Casimir bounds for a Heisenberg magnet in a field on the infinite square lattice of coupled plaquettes

Site i has spin sᵢ and spin vector Sᵢ (ħ = 1), for which its name also stands. Letters name the sites of a cell, subscripts give the cell's coordinates, and H is the sum of h over all translations. Enclose the ground-state energy per cell, e₀, for
  (a) h = 3a₀₀·b₀₀ + 3c₀₀·d₀₀ + 3a₀₀·c₀₀ + 3b₀₀·d₀₀ + 4a₁₀·b₀₀ + 4c₁₀·d₀₀ + 4a₀₁·c₀₀ + 4b₀₁·d₀₀ − 33(a₀₀ᶻ + b₀₀ᶻ + c₀₀ᶻ + d₀₀ᶻ), with all spins 2
  (b) h = a₀₀·b₀₀ + c₀₀·d₀₀ + a₀₀·c₀₀ + b₀₀·d₀₀ + a₁₀·b₀₀ + c₁₀·d₀₀ + a₀₁·c₀₀ + b₀₁·d₀₀ − 6(a₀₀ᶻ + b₀₀ᶻ + c₀₀ᶻ + d₀₀ᶻ), with all spins 3/2

(a) Giving each term its own lowest eigenvalue, e₀ ≥ −432. Larger blocks can do better, and the addition of angular momenta solves some of them. Translates of a term count as the same term.

Two groups of sites whose spins add up to p and q have, at total spin S, a scalar product of at least [S(S+1) − p(p+1) − q(q+1)]/2. When a block's field μ equals one of its allowed values of S, S(S+1)/2 − μS is least there. Allowing single bonds to take shares of the field, write h as the sum of the left sides in
  4[a₀₁·c₀₀ − 2(c₀₀ + a₀₁)ᶻ] ≥ 4[(6 − 2·6)/2 − 4] = −28
  3[a₁₀·b₀₀ − 2(b₀₀ + a₁₀)ᶻ] ≥ 3[(6 − 2·6)/2 − 4] = −21
  a₁₀·b₀₀ − 3(b₀₀ + a₁₀)ᶻ ≥ (12 − 2·6)/2 − 9 = −9
  3[a₀₀·b₀₀ − 3(a₀₀ + b₀₀)ᶻ] ≥ 3[(12 − 2·6)/2 − 9] = −27
  2[a₀₀·c₀₀ − 2(a₀₀ + c₀₀)ᶻ] ≥ 2[(6 − 2·6)/2 − 4] = −14
  a₀₀·c₀₀ − 3(a₀₀ + c₀₀)ᶻ ≥ −9
  4[b₀₁·d₀₀ − 2(d₀₀ + b₀₁)ᶻ] ≥ −28
  2[b₀₀·d₀₀ − 2(b₀₀ + d₀₀)ᶻ] ≥ −14
  b₀₀·d₀₀ − 3(b₀₀ + d₀₀)ᶻ ≥ −9
  4[c₁₀·d₀₀ − 3(d₀₀ + c₁₀)ᶻ] ≥ 4[(12 − 2·6)/2 − 9] = −36
  3[c₀₀·d₀₀ − 2(c₀₀ + d₀₀)ᶻ] ≥ −21
The shared terms add up: −4·2 − 3·2 − 1·3 − 3·3 − 2·2 − 1·3 = −33 for a₀₀ᶻ; −4·2 − 2·2 − 1·3 − 4·3 − 3·2 = −33 for c₀₀ᶻ, d₀₀ᶻ; 3 + 1 = 4 for a₁₀·b₀₀; −3·2 − 1·3 − 3·3 − 4·2 − 2·2 − 1·3 = −33 for b₀₀ᶻ; 2 + 1 = 3 for a₀₀·c₀₀, b₀₀·d₀₀. So e₀ ≥ −216. Allowing stars (a site with some of its neighbours) gains nothing.

Allowing bipartite blocks (two groups with every bond between them), write h as the sum of the left sides in
  2[(a₀₀ + d₀₀)·(b₀₀ + c₀₀) − 4(a₀₀ + b₀₀ + c₀₀ + d₀₀)ᶻ] ≥ 2[(20 − 2·20)/2 − 16] = −52
  (b₀₀ + c₁₀)·(d₀₀ + a₁₀) − 5(b₀₀ + d₀₀ + a₁₀ + c₁₀)ᶻ ≥ (30 − 2·20)/2 − 25 = −30
  3[(c₁₀ + b₀₁)·(d₀₀ + a₁₁) − 5(d₀₀ + c₁₀ + b₀₁ + a₁₁)ᶻ] ≥ 3[(30 − 2·20)/2 − 25] = −90
  (c₀₀ + b₀₁)·(d₀₀ + a₀₁) − 5(c₀₀ + d₀₀ + a₀₁ + b₀₁)ᶻ ≥ −30
Here 2 + 1 = 3 for a₀₀·b₀₀, a₀₀·c₀₀, b₀₀·d₀₀, c₀₀·d₀₀; −2·4 − 1·5 − 3·5 − 1·5 = −33 for a₀₀ᶻ, d₀₀ᶻ, b₀₀ᶻ, c₀₀ᶻ; 1 + 3 = 4 for a₁₀·b₀₀, c₁₀·d₀₀; 3 + 1 = 4 for a₀₁·c₀₀, b₀₁·d₀₀. So e₀ ≥ −202.

For an upper bound, take coherent spins in a plane that contains the field, with sites a to d at 300°, 60°, 60°, 300° from the field in every cell. Each bond gives its coupling times sᵢsⱼ times a cosine, and each site its field term with sᵢ times a cosine. Leaving out any zeros, ⟨h⟩ = 12·(−1/2) + 12·(−1/2) + 12·(−1/2) + 12·(−1/2) + 16·(−1/2) + 16·(−1/2) + 16·(−1/2) + 16·(−1/2) − 66·(1/2) − 66·(1/2) − 66·(1/2) − 66·(1/2) = −188.

Hence −202 ≤ e₀ ≤ −188, a gap of 7.4% of the trial energy's depth below the spectrum's mean (at 0).

(b) Term by term, e₀ ≥ −66.

Allowing single bonds to take shares of the field, write h as the sum of the left sides in
  a₀₁·c₀₀ − 2(c₀₀ + a₀₁)ᶻ ≥ (6 − 2·(15/4))/2 − 4 = −19/4
  a₁₀·b₀₀ − 2(b₀₀ + a₁₀)ᶻ ≥ −19/4
  a₀₀·b₀₀ − (a₀₀ + b₀₀)ᶻ ≥ (2 − 2·(15/4))/2 − 1 = −15/4
  a₀₀·c₀₀ − (a₀₀ + c₀₀)ᶻ ≥ −15/4
  b₀₁·d₀₀ − 2(d₀₀ + b₀₁)ᶻ ≥ −19/4
  b₀₀·d₀₀ − (b₀₀ + d₀₀)ᶻ ≥ −15/4
  c₁₀·d₀₀ − (d₀₀ + c₁₀)ᶻ ≥ −15/4
  c₀₀·d₀₀ − 2(c₀₀ + d₀₀)ᶻ ≥ −19/4
Here −1·2 − 1·2 − 1 − 1 = −6 for a₀₀ᶻ; −1·2 − 1 − 1 − 1·2 = −6 for c₀₀ᶻ, d₀₀ᶻ; −1·2 − 1 − 1·2 − 1 = −6 for b₀₀ᶻ. So e₀ ≥ −34.

If the spins of two groups of sites add up to p ≥ q, the scalar product of their spin vectors is at least −q(p + 1). Allowing stars, write h as the sum of the left sides in
  (3/4)[a₀₁·c₀₀ − 2(c₀₀ + a₀₁)ᶻ] ≥ (3/4)[(6 − 2·(15/4))/2 − 4] = −57/16
  (3/4)[a₁₀·b₀₀ − 2(b₀₀ + a₁₀)ᶻ] ≥ −57/16
  (3/4)[a₀₀·b₀₀ − 2(a₀₀ + b₀₀)ᶻ] ≥ −57/16
  (3/4)[a₀₀·c₀₀ − 2(a₀₀ + c₀₀)ᶻ] ≥ −57/16
  (3/4)[b₀₁·d₀₀ − 2(d₀₀ + b₀₁)ᶻ] ≥ −57/16
  (3/4)[b₀₀·d₀₀ − 2(b₀₀ + d₀₀)ᶻ] ≥ −57/16
  (3/4)[c₁₀·d₀₀ − 2(d₀₀ + c₁₀)ᶻ] ≥ −57/16
  (3/4)[c₀₀·d₀₀ − 2(c₀₀ + d₀₀)ᶻ] ≥ −57/16
  (1/4)a₁₁·(c₁₀ + b₀₁ + b₁₁ + c₁₁) ≥ −(1/4)·(3/2)·7 = −21/8
  (1/4)d₀₀·(b₀₀ + c₀₀ + c₁₀ + b₀₁) ≥ −21/8
Here 3/4 + 1/4 = 1 for a₀₁·c₀₀, a₁₀·b₀₀, a₀₀·b₀₀, a₀₀·c₀₀, b₀₁·d₀₀, b₀₀·d₀₀, c₁₀·d₀₀, c₀₀·d₀₀; −(3/4)·2 − (3/4)·2 − (3/4)·2 − (3/4)·2 = −6 for a₀₀ᶻ, c₀₀ᶻ, b₀₀ᶻ, d₀₀ᶻ. So e₀ ≥ −135/4 = −33.75.

Allowing bipartite blocks, write h as the sum of the left sides in
  (a₀₀ + d₀₀)·(b₀₀ + c₀₀) − 3(a₀₀ + b₀₀ + c₀₀ + d₀₀)ᶻ ≥ (12 − 2·12)/2 − 9 = −15
  (c₁₀ + b₀₁)·(d₀₀ + a₁₁) − 3(d₀₀ + c₁₀ + b₀₁ + a₁₁)ᶻ ≥ −15
Here −1·3 − 1·3 = −6 for a₀₀ᶻ, d₀₀ᶻ, b₀₀ᶻ, c₀₀ᶻ. So e₀ ≥ −30.

For an upper bound, take coherent spins in a plane that contains the field, with sites a to d at 300°, 60°, 60°, 300° from the field in every cell. Then ⟨h⟩ = (9/4)·(−1/2) + (9/4)·(−1/2) + (9/4)·(−1/2) + (9/4)·(−1/2) + (9/4)·(−1/2) + (9/4)·(−1/2) + (9/4)·(−1/2) + (9/4)·(−1/2) − 9·(1/2) − 9·(1/2) − 9·(1/2) − 9·(1/2) = −27.

Hence −30 ≤ e₀ ≤ −27, a gap of 11% of the trial energy's depth below the spectrum's mean (at 0).